A one-dimensional cluster A₂B₂ with contact forces

The real line holds two bosons A of mass 3 and two bosons B of mass 4. H = Σpᵢ²/2mᵢ + Σgᵢⱼδ(xᵢ − xⱼ) over six pairs (ħ = 1), where g(AA) = 1, g(AB) = −2 and g(BB) = −1. Is A₂B₂ stable, and where is the bottom E of its spectrum?

Decimal bounds, including those on the margin of stability, are rounded outwards (lower ones down, upper ones up). Percentages come from the printed bounds.

A pair of reduced mass μ has the cusp exp(−κ|x|), with κ = −μg: κ(AA) = −1 × 3/2 = −3/2, κ(AB) = 2 × 12/7 = 24/7 and κ(BB) = 1 × 2 = 2. So AB is bound at −½ × 24/7 × 2 = −24/7 and B₂ is bound at −½ × 2 × 1 = −1.

Hall–Post: the internal kinetic energy is the sum of the pairs' relative ones with weights (mᵢ + mⱼ)/14, and each weight divides that pair's energy. Dropping the AA repulsion leaves E ≥ −4 × (24/7)/(1/2) − 1/(4/7) = −817/28 ≥ −29.1786.

Barta: E is at least the least Hψ/ψ of any positive ψ. The product ψ of the six cusps cancels every δ, and decays in each gap at the rate a = Σκ of the pairs spanning it. With vᵢ = −∂ᵢ ln ψ/mᵢ, the four orderings up to reflection have
ordering | a | v | Hψ/ψ = −Σ½mv² | probability, rounded to sum to 1
AABB | 75/14, 96/7, 62/7 | −25/14, −39/14, 17/14, 31/14 | −1875/392 − 4563/392 − 289/98 − 961/98 = −817/28 | 0.2013
ABAB | 75/14, 103/14, 62/7 | −25/14, −1/2, −1/2, 31/14 | −1875/392 − 1/2 − 3/8 − 961/98 = −433/28 | 0.3752
ABBA | 75/14, 103/14, 75/14 | −25/14, −1/2, 1/2, 25/14 | −1875/392 − 1/2 − 1/2 − 1875/392 = −2071/196 | 0.3101
BAAB | 62/7, 103/14, 62/7 | −31/14, 1/2, −1/2, 31/14 | −961/98 − 3/8 − 3/8 − 961/98 = −3991/196 | 0.1134
The least value, in AABB, proves E ≥ −817/28 ≥ −29.1786. The probabilities go as 1/Πa, halved for ABBA and BAAB with no separate mirror image, and averaging with their unrounded values gives E ≤ −17.2610.

The v need not be a gradient. Squaring ∂ᵢ + mᵢvᵢ proves E ≥ −max Σ½mv² whenever the separation speeds of two neighbours, before and after their exchange, add up to at least −2g: −2 for AA, 4 for AB and 2 for BB. The optimum rounds to this, with v reversed and negated in mirror images.
ordering | v | Σ½mv²
AABB | −1.27, −2.27, 0.83, 1.83 | 18.2243
ABAB | −2.16, −0.75, 0.15, 2.25 | 18.28215
ABBA | −2.4, −0.5, 0.5, 2.4 | 18.28
BAAB | −2.09, 0.5, −0.5, 2.09 | 18.2224
In ABAB, for instance, AB has 1.41 + 2.59 = 4 with BAAB, BA has 0.9 + 3.1 = 4 with AABB and AB has 2.1 + 1.9 = 4 with ABBA. Hence E ≥ −18.28215.

For an upper bound, let the rate in a gap depend freely on the two groups that it separates: a = 6.1 for A–AB₂, 8.6 for B–A₂B, 12.6 for A₂–B₂ and 8.3 for AB–AB.
ordering | probability | v | Σ½mv² | contacts Σga
AABB | 0.2423 | −61/30, −13/6, 1, 2.15 | 24.49 | 6.1 − 25.2 − 8.6 = −27.7
ABAB | 0.3679 | −61/30, −0.55, −0.1, 2.15 | 16.07 | −12.2 − 16.6 − 17.2 = −46
ABBA | 0.2593 | −61/30, −0.55, 0.55, 61/30 | 13.61 | −12.2 − 8.3 − 12.2 = −32.7
BAAB | 0.1305 | −2.15, 0.1, −0.1, 2.15 | 18.52 | −17.2 + 8.3 − 17.2 = −26.1
The unrounded entries give E ≤ −17.7286, and sums of 3, 8 and 24 such functions, with identical particles told apart and then symmetrized, give −17.8258, −17.9032 and −17.9271 (1.4 s).

Against E ≤ −17.9271, relative gaps are 63% for Hall–Post, 63% for Barta and 1.8% for the unrounded v, whose bound is −18.2560 (10 ms). Dropping the AA repulsion lowers that to −20.827. Uncertified, the optimum's multipliers (and the trial state) give probability 0.345 (0.370) to ABAB, 0.306 (0.267) to AABB and 0.216 (0.238) to ABBA, the trial state's three likeliest orderings, while ⟨δ⟩ is 2.08 (2.40) for AA, 4.30 (4.25) for AB and 4.23 (4.25) for BB.

The same bound on the fragments gives thresholds of at least −10.1963 for A + AB₂, −48/7 for AB + AB, at least −5.9816 for B + A₂B and −1 for A₂ + B₂. So A₂B₂ is stable, by at least 7.7308, or about 43% of |E|.